The second gap of the optical superlattice −cos 2x + 1.5 cos 6x − 1.5 cos 8x

An atom on the infinite line has H = −d²/dx² + V with V = −cos 2x + 1.5 cos 6x − 1.5 cos 8x, of period π, in recoil units. Bound the gap between bands 2 and 3.

Bounds are rounded outwards (lower ones down, upper ones up). Percentages, and bounds on the gap for this V, come from the printed numbers.

V is even, so by Floquet theory gap n lies between the levels aₙ and bₙ that grow out of cos nx and sin nx. Here they are a₂ and b₂, of period π. Subdividing the period proves V ≥ v = −2.1, against −4 from the amplitudes alone.

a₂ is the second level among 1, cos 2x, cos 4x, …, where
V × 1 = −cos 2x + 1.5 cos 6x − 1.5 cos 8x
V cos 2x = −0.5 + 0.25 cos 4x − 0.75 cos 6x + 0.75 cos 8x − 0.75 cos 10x
V cos 4x = 0.25 cos 2x − 0.75 cos 4x − 0.5 cos 6x + 0.75 cos 10x − 0.75 cos 12x
V cos 6x = 0.75 − 0.75 cos 2x − 0.5 cos 4x − 0.5 cos 8x + 0.75 cos 12x − 0.75 cos 14x
Twice the mean of f(H − E)g, for f and g up to cos 6x, is the matrix

  [−2E, −1, 0, 1.5]
  [−1, 4 − E, 0.25, −0.75]
  [0, 0.25, 15.25 − E, −0.5]
  [1.5, −0.75, −0.5, 36 − E]

At E = 4.091 its pivots in Gaussian elimination (exact in sign) are −8.18, 0.0312, 9.16 and −1.03. As two are negative, min–max gives a₂ < 4.091. On the omitted waves H − E ≥ q² + v − E, where q ≥ 8 is the wave number. So the Schur complement is at least the matrix minus Σ uuᵀ/(q² + v − E), with u each wave's column of couplings. For the lower bound take E = 4.07:

omitted | u | denominator
cos 8x | (−1.5, 0.75, 0, −0.5) | 64 − 2.1 − 4.07 = 57.83
cos 10x | (0, −0.75, 0.75, 0) | 100 − 2.1 − 4.07 = 93.83
cos 12x | (0, 0, −0.75, 0.75) | 144 − 2.1 − 4.07 = 137.83
cos 14x | (0, 0, 0, −0.75) | 196 − 2.1 − 4.07 = 189.83

The entries that change are
(1, 1): −8.14 − 2.25/57.83 ≈ −8.1789071
(1, 2): −1 + 1.125/57.83 ≈ −0.9805464
(1, 4): 1.5 − 0.75/57.83 ≈ 1.4870310
(2, 2): −0.07 − 0.5625/57.83 − 0.5625/93.83 ≈ −0.0857217
(2, 3): 0.25 + 0.5625/93.83 ≈ 0.2559949
(2, 4): −0.75 + 0.375/57.83 ≈ −0.7435155
(3, 3): 11.18 − 0.5625/93.83 − 0.5625/137.83 ≈ 11.1699240
(3, 4): −0.5 + 0.5625/137.83 ≈ −0.4959189
(4, 4): 31.93 − 0.25/57.83 − 0.5625/137.83 − 0.5625/189.83 ≈ 31.9186327

The pivots become −8.18, 0.0318, 9.11 and 0.246. As only one is negative, a₂ ≥ 4.07.

b₂ is the lowest level among sin 2x, sin 4x, sin 6x, …, where
V sin 2x = −1.25 sin 4x + 0.75 sin 6x + 0.75 sin 8x − 0.75 sin 10x
V sin 4x = −1.25 sin 2x + 0.75 sin 4x − 0.5 sin 6x + 0.75 sin 10x − 0.75 sin 12x
V sin 6x = 0.75 sin 2x − 0.5 sin 4x − 0.5 sin 8x + 0.75 sin 12x − 0.75 sin 14x
V sin 8x = 0.75 sin 2x − 0.5 sin 6x − 0.5 sin 10x + 0.75 sin 14x − 0.75 sin 16x
Up to sin 8x the matrix is

  [4 − E, −1.25, 0.75, 0.75]
  [−1.25, 16.75 − E, −0.5, 0]
  [0.75, −0.5, 36 − E, −0.5]
  [0.75, 0, −0.5, 64 − E]

At E = 3.854 its pivots are 0.146, 2.19, 12.3 and −0.685. As one is negative, b₂ < 3.854. For the lower bound take E = 3.849:

omitted | u | denominator
sin 10x | (−0.75, 0.75, 0, −0.5) | 100 − 2.1 − 3.849 = 94.051
sin 12x | (0, −0.75, 0.75, 0) | 144 − 2.1 − 3.849 = 138.051
sin 14x | (0, 0, −0.75, 0.75) | 196 − 2.1 − 3.849 = 190.051
sin 16x | (0, 0, 0, −0.75) | 256 − 2.1 − 3.849 = 250.051

The entries that change are
(1, 1): 0.151 − 0.5625/94.051 ≈ 0.1450192
(1, 2): −1.25 + 0.5625/94.051 ≈ −1.2440192
(1, 4): 0.75 − 0.375/94.051 ≈ 0.7460128
(2, 2): 12.901 − 0.5625/94.051 − 0.5625/138.051 ≈ 12.8909446
(2, 3): −0.5 + 0.5625/138.051 ≈ −0.4959254
(2, 4): 0 + 0.375/94.051 ≈ 0.0039872
(3, 3): 32.151 − 0.5625/138.051 − 0.5625/190.051 ≈ 32.1439657
(3, 4): −0.5 + 0.5625/190.051 ≈ −0.4970403
(4, 4): 60.151 − 0.25/94.051 − 0.5625/190.051 − 0.5625/250.051 ≈ 60.1431326

The pivots become 0.145, 2.22, 12.4 and 0.531. As none is negative, b₂ ≥ 3.849.

So 0.216 ≤ a₂ − b₂ ≤ 0.242. With other numbers of waves in each sector:

waves | b₂ | a₂ | uncertainty/gap | time
2 | [3.847, 3.879] | [4.066, 4.122] | 40% | 2 ms
3 | [3.848, 3.864] | [4.067, 4.116] | 29% | 2 ms
4 | [3.8490, 3.8539] | [4.070, 4.091] | 12% | 2 ms
5 | [3.849182, 3.849245] | [4.0707, 4.0768] | 2.8% | 2 ms
6 | [3.8491837, 3.8491850] | [4.070926, 4.070942] | 0.0078% | 2 ms
7 | [3.84918380, 3.84918473] | [4.0709270, 4.0709337] | 0.0034% | 2 ms
8 | [3.84918380, 3.84918388] | [4.0709270, 4.0709284] | 0.00067% | 3 ms

The gap therefore lies in [0.22174312, 0.22174460]. Against a₂ ≈ 4.070927 (from a more precise calculation), the upper bound from four waves, 4.090203, is 0.019276 too high and the lower one, 4.070193, is 0.000734 too low. Using the smallest denominator throughout would leave it 0.004544 too low. Aronszajn's projection of V − v on the same waves leaves it 0.000483 too low.

Perturbatively, a₂ − b₂ is about twice the amplitude for scattering from wave number −2 to 2. Keeping only forward steps:
−2 → 0 → 2: (−0.5)×(−0.5)/4 ≈ 0.0625
Twice that is about 0.125, which is 0.564 times the true value.

Changing one amplitude:

amplitude of cos 8x | a₂ − b₂
1.5 | [0.269, 0.270]
0 | [0.244, 0.245]
−0.75 | [0.232, 0.233]
−1.5 | [0.221, 0.222]
−3 | [0.200, 0.201]
−4.5 | [0.181, 0.182]